Testing a trial state with one node for a linear-plus-quartic potential in five dimensions

(a) A particle in five dimensions has H = −∇² + V with V = r⁴/4 − 4r (ħ²/2m = 1). E₀ < E₁ < … are its levels among radial states. Here ∇²ψ = ψ″ + 4ψ′/r, with weight r⁴. The state ψ = (r − 3/2)φ with φ = e^(−2r) has as many nodes as the eigenfunction of E₁, and mean energy C. Prove or refute the claim E₁ ≤ C.
(b) As in (a), with V = r⁴ − 4r and ψ = (r − 11/10)φ.

Bounds are rounded outwards (lower ones down, upper ones up), and C is rounded towards E₁. Gaps and percentages come from the rounded numbers as printed.

(a) The variational principle covers the trial state only if it is orthogonal to the exact lowest state. Here ψ′/φ = 4 − 2r. Averaging over the normalized φ², ⟨rⁿ⁺¹⟩/⟨rⁿ⟩ = (n + 5)/4, so ⟨r⟩ = 5/4, ⟨r²⟩ = 15/8, ⟨r³⟩ = 105/32, ⟨r⁴⟩ = 105/16, ⟨r⁵⟩ = 945/64 and ⟨r⁶⟩ = 4725/128. Then
  norm = ⟨r² − 3r + 9/4⟩ = 15/8 − 15/4 + 9/4 = 3/8
  kinetic = ⟨4r² − 16r + 16⟩ = 15/2 − 20 + 16 = 7/2
  potential = ⟨r⁶/4 − 3r⁵/4 + 9r⁴/16 − 4r³ + 12r² − 9r⟩ = 4725/512 − 2835/256 + 945/256 − 105/8 + 45/2 − 45/4 = −15/512
so C = (7/2 − 15/512)/(3/8) = 1777/192 > 9.25.

Let ξ = P exp(−∫W dr) have one node. States that vanish at ξ's node form a subspace of codimension one, on which Barta's argument works on each side, so E₁ ≥ inf U with U = Hξ/ξ = V + div W − W² + (2WP′ − ∇²P)/P and div W = W′ + 4W/r. W is chosen to cancel the pole, and primes mean d/dr. Take P = r − 5/3 and W = r²/2 − 17/90. Then
  2WP′ − ∇²P = r² − 17/45 − 4/r = (r + 5/3 + 12/(5r))(r − 5/3)
  V + div W − W² = 17r²/90 − r − 289/8100 − 34/(45r)
  U = 17r²/90 + 13211/8100 + 74/(45r)
  r(U − 78/25) = 17r³/90 − 12061r/8100 + 74/45 = (17/90)r(r − 5/3)² + (17/27)(r − 8/5)² + r/900 + 22/675 ≥ 0
so E₁ ≥ 78/25 = 3.12.

A second Ritz value is always an upper bound. Take φ = r⁶ e^(−5r) and the orthogonal χ = (r − 17/10)φ. Matrix elements are taken as (g, Hh) = ∫(g′h′ + Vgh). Averaging over the normalized φ², ⟨rⁿ⁺¹⟩/⟨rⁿ⟩ = (n + 17)/10, so ⟨1/r²⟩ = 5/12, ⟨1/r⟩ = 5/8, ⟨r⟩ = 17/10, ⟨r²⟩ = 153/50, ⟨r³⟩ = 2907/500, ⟨r⁴⟩ = 2907/250, ⟨r⁵⟩ = 61047/2500 and ⟨r⁶⟩ = 671517/12500. Then
  (φ, Hφ) = ⟨r⁴/4 − 4r + 25 − 60/r + 36/r²⟩ = 2907/1000 − 34/5 + 25 − 75/2 + 15 = −1393/1000
  (φ, Hχ) = ⟨r⁵/4 − 17r⁴/40 − 4r² + 159r/5 − 215/2 + 144/r − 306/(5r²)⟩ = 61047/10000 − 49419/10000 − 306/25 + 2703/50 − 215/2 + 90 − 51/2 = −43/2500
  (χ, Hχ) = ⟨r⁶/4 − 17r⁵/20 + 289r⁴/400 − 4r³ + 193r²/5 − 4164r/25 + 1369/4 − 1581/(5r) + 2601/(25r²)⟩ = 671517/50000 − 1037799/50000 + 840123/100000 − 2907/125 + 29529/250 − 35394/125 + 1369/4 − 1581/8 + 867/20 = 75859/100000
  ‖χ‖² = ⟨r² − 17r/5 + 289/100⟩ = 153/50 − 289/50 + 289/100 = 17/100
The Ritz values solve (E + 1393/1000)(E − 75859/17000) = 1849/1062500, so E₀ ≤ 26089/17000 − √((4977/1700)² + 1849/1062500) < −1.39 and E₁ ≤ 26089/17000 + √((4977/1700)² + 1849/1062500) < 4.47. That is less than C, so the claim is true here.

So 3.12 ≤ E₁ ≤ 4.47, a gap of 26% of the spacing E₁ − E₀ (5.14). Numerically (uncertified) E₁ ≈ 3.509. On the same scale the lower bound misses it by 7.6%, and the upper by 19%.

(b) Here ψ′/φ = 16/5 − 2r. Averaging over the normalized φ², ⟨rⁿ⁺¹⟩/⟨rⁿ⟩ = (n + 5)/4, so ⟨r⟩ = 5/4, ⟨r²⟩ = 15/8, ⟨r³⟩ = 105/32, ⟨r⁴⟩ = 105/16, ⟨r⁵⟩ = 945/64 and ⟨r⁶⟩ = 4725/128. Then
  norm = ⟨r² − 11r/5 + 121/100⟩ = 15/8 − 11/4 + 121/100 = 67/200
  kinetic = ⟨4r² − 64r/5 + 256/25⟩ = 15/2 − 16 + 256/25 = 87/50
  potential = ⟨r⁶ − 11r⁵/5 + 121r⁴/100 − 4r³ + 44r²/5 − 121r/25⟩ = 4725/128 − 2079/64 + 2541/320 − 105/8 + 33/2 − 121/20 = 1241/128
so C = (87/50 + 1241/128)/(67/200) = 36593/1072 > 34.13.

Take P = r − 6/5 and W = 14r²/15 + 121r/450. Then
  2WP′ − ∇²P = 28r²/15 + 121r/225 − 4/r = (28r/15 + 25/9 + 10/(3r))(r − 6/5)
  V + div W − W² = 29r⁴/225 − 1694r³/3375 − 14641r²/202500 + 8r/5 + 121/90
  U = 29r⁴/225 − 1694r³/3375 − 14641r²/202500 + 52r/15 + 371/90 + 10/(3r)
  r(U − 41/4) = 29r⁵/225 − 1694r⁴/3375 − 14641r³/202500 + 52r²/15 − 1103r/180 + 10/3 = (r − 3/2)²[(r − 2)²(29r/225 + 10/27) + 101r²/3375 + 49r/225] + 4057r³/101250 + r²/13500 ≥ 0
so E₁ ≥ 41/4 = 10.25.

Take φ = r³ e^(−5r) and the orthogonal χ = (r − 11/10)φ. Averaging over the normalized φ², ⟨rⁿ⁺¹⟩/⟨rⁿ⟩ = (n + 11)/10, so ⟨1/r²⟩ = 10/9, ⟨1/r⟩ = 1, ⟨r⟩ = 11/10, ⟨r²⟩ = 33/25, ⟨r³⟩ = 429/250, ⟨r⁴⟩ = 3003/1250, ⟨r⁵⟩ = 9009/2500 and ⟨r⁶⟩ = 18018/3125. Then
  (φ, Hφ) = ⟨r⁴ − 4r + 25 − 30/r + 9/r²⟩ = 3003/1250 − 22/5 + 25 − 30 + 10 = 3753/1250
  (φ, Hχ) = ⟨r⁵ − 11r⁴/10 − 4r² + 147r/5 − 125/2 + 45/r − 99/(10r²)⟩ = 9009/2500 − 33033/12500 − 132/25 + 1617/50 − 125/2 + 45 − 11 = −1497/3125
  (χ, Hχ) = ⟨r⁶ − 11r⁵/5 + 121r⁴/100 − 4r³ + 169r²/5 − 2496r/25 + 493/4 − 627/(10r) + 1089/(100r²)⟩ = 18018/3125 − 99099/12500 + 363363/125000 − 858/125 + 5577/125 − 13728/125 + 493/4 − 627/10 + 121/10 = 165343/125000
  ‖χ‖² = ⟨r² − 11r/5 + 121/100⟩ = 33/25 − 121/50 + 121/100 = 11/100
The Ritz values solve (E − 3753/1250)(E − 165343/13750) = 8964036/4296875, so E₀ ≤ 103313/13750 − √((6203/1375)² + 8964036/4296875) < 2.78 and E₁ ≤ 103313/13750 + √((6203/1375)² + 8964036/4296875) < 12.26. That is less than C, so the claim is true here.

So 10.25 ≤ E₁ ≤ 12.26, a gap of 24% of the spacing E₁ − E₀ (8.42). Numerically (uncertified) E₁ ≈ 10.903. On the same scale the lower bound misses it by 7.8%, and the upper by 16%.